Testing the correlations of four spins 3/2

Let Cᵢⱼ = 4⟨Sᵢ·Sⱼ⟩, with ħ = 1. Does any state have these values?
  (a) C₁₂ = −4.5, C₁₃ = −9, C₁₄ = 1.5, C₂₃ = 2.7, C₂₄ = −9, C₃₄ = −4.5
  (b) C₁₂ = 1.8, C₁₃ = −10.8, C₁₄ = −8.3, C₂₃ = −4.5, C₂₄ = −10.3, C₃₄ = 1.8
  (c) C₁₂ = −4.6, C₁₃ = −12.6, C₁₄ = 1.1, C₂₃ = 3.1, C₂₄ = −13.6, C₃₄ = −3.6
  (d) C₁₂ = −6, C₁₃ = 0, C₁₄ = −9, C₂₃ = −9, C₂₄ = 0, C₃₄ = −3.6

(a) Each lies in a pair's range, [−15, 9]. The total spin S of a group fixes Σ Sᵢ·Sⱼ over its pairs at [S(S+1) − Σ s(s+1)]/2, and two groups with largest spins a ≥ b have a scalar product of at least −b(a + 1). So sums of C have floors, which the tables test on each group of sites.

For three sites, the sum over all pairs is at least 4·(3/4 − 3·(15/4))/2, at S = 1/2. The sum from each site in turn to the rest, such as C₁₂ + C₁₃, is at least 4·(−3/2)·4.
sites | all pairs ≥ −21 | each site with the rest ≥ −24
1 2 3 | −10.8 | −13.5, −1.8, −6.3
1 2 4 | −12 | −3, −13.5, −7.5
1 3 4 | −12 | −7.5, −13.5, −3
2 3 4 | −10.8 | −6.3, −1.8, −13.5

For four sites, the sum over all pairs is at least 4·(0 − 4·(15/4))/2, at S = 0. The sum from each site in turn to the rest, such as C₁₂ + C₁₃ + C₁₄, is at least 4·(−3/2)·(11/2). The three ways of splitting them into two pairs give sums such as C₁₃ + C₁₄ + C₂₃ + C₂₄, of at least 4·(−3)·4.
sites | all pairs ≥ −30 | each site with the rest ≥ −33 | two against two ≥ −48
1 2 3 4 | −22.8 | −12, −10.8, −10.8, −12 | −13.8, −4.8, −27

All pass, which alone proves nothing. They belong to the mixture of 50% ↓₁↑₂↑₃↓₄, 30% (1,3)(2,4) and 20% (1,4)↓₂↑₃, where (i,j) is a singlet and an arrow a fully polarized spin.

(b) Each lies in a pair's range, [−15, 9].

sites | all pairs ≥ −21 | each site with the rest ≥ −24
1 2 3 | −13.5 | −9, −2.7, −15.3
1 2 4 | −16.8 | −6.5, −8.5, −18.6
1 3 4 | −17.3 | −19.1, −9, −6.5
2 3 4 | −13 | −14.8, −2.7, −8.5

sites | all pairs ≥ −30 | each site with the rest ≥ −33 | two against two ≥ −48
1 2 3 4 | −30.3 | −17.3, −13, −13.5, −16.8 | −33.9, −9.2, −17.5

So no state has them: C₁₂ + C₁₃ + C₁₄ + C₂₃ + C₂₄ + C₃₄ = 1.8 − 10.8 − 8.3 − 4.5 − 10.3 + 1.8 = −30.3 is 1.0% beyond its floor.

(c) Each lies in a pair's range, [−15, 9].

sites | all pairs ≥ −21 | each site with the rest ≥ −24
1 2 3 | −14.1 | −17.2, −1.5, −9.5
1 2 4 | −17.1 | −3.5, −18.2, −12.5
1 3 4 | −15.1 | −11.5, −16.2, −2.5
2 3 4 | −14.1 | −10.5, −0.5, −17.2

sites | all pairs ≥ −30 | each site with the rest ≥ −33 | two against two ≥ −48
1 2 3 4 | −30.2 | −16.1, −15.1, −13.1, −16.1 | −22, −4, −34.4

So no state has them: C₁₂ + C₁₃ + C₁₄ + C₂₃ + C₂₄ + C₃₄ = −4.6 − 12.6 + 1.1 + 3.1 − 13.6 − 3.6 = −30.2 is 0.67% beyond its floor.

(d) Each lies in a pair's range, [−15, 9].

sites | all pairs ≥ −21 | each site with the rest ≥ −24
1 2 3 | −15 | −6, −15, −9
1 2 4 | −15 | −15, −6, −9
1 3 4 | −12.6 | −9, −3.6, −12.6
2 3 4 | −12.6 | −9, −12.6, −3.6

sites | all pairs ≥ −30 | each site with the rest ≥ −33 | two against two ≥ −48
1 2 3 4 | −27.6 | −15, −15, −12.6, −12.6 | −18, −27.6, −9.6

All pass. They belong to the mixture of 60% (1,4)(2,3) and 40% (1,2)↑₃↓₄.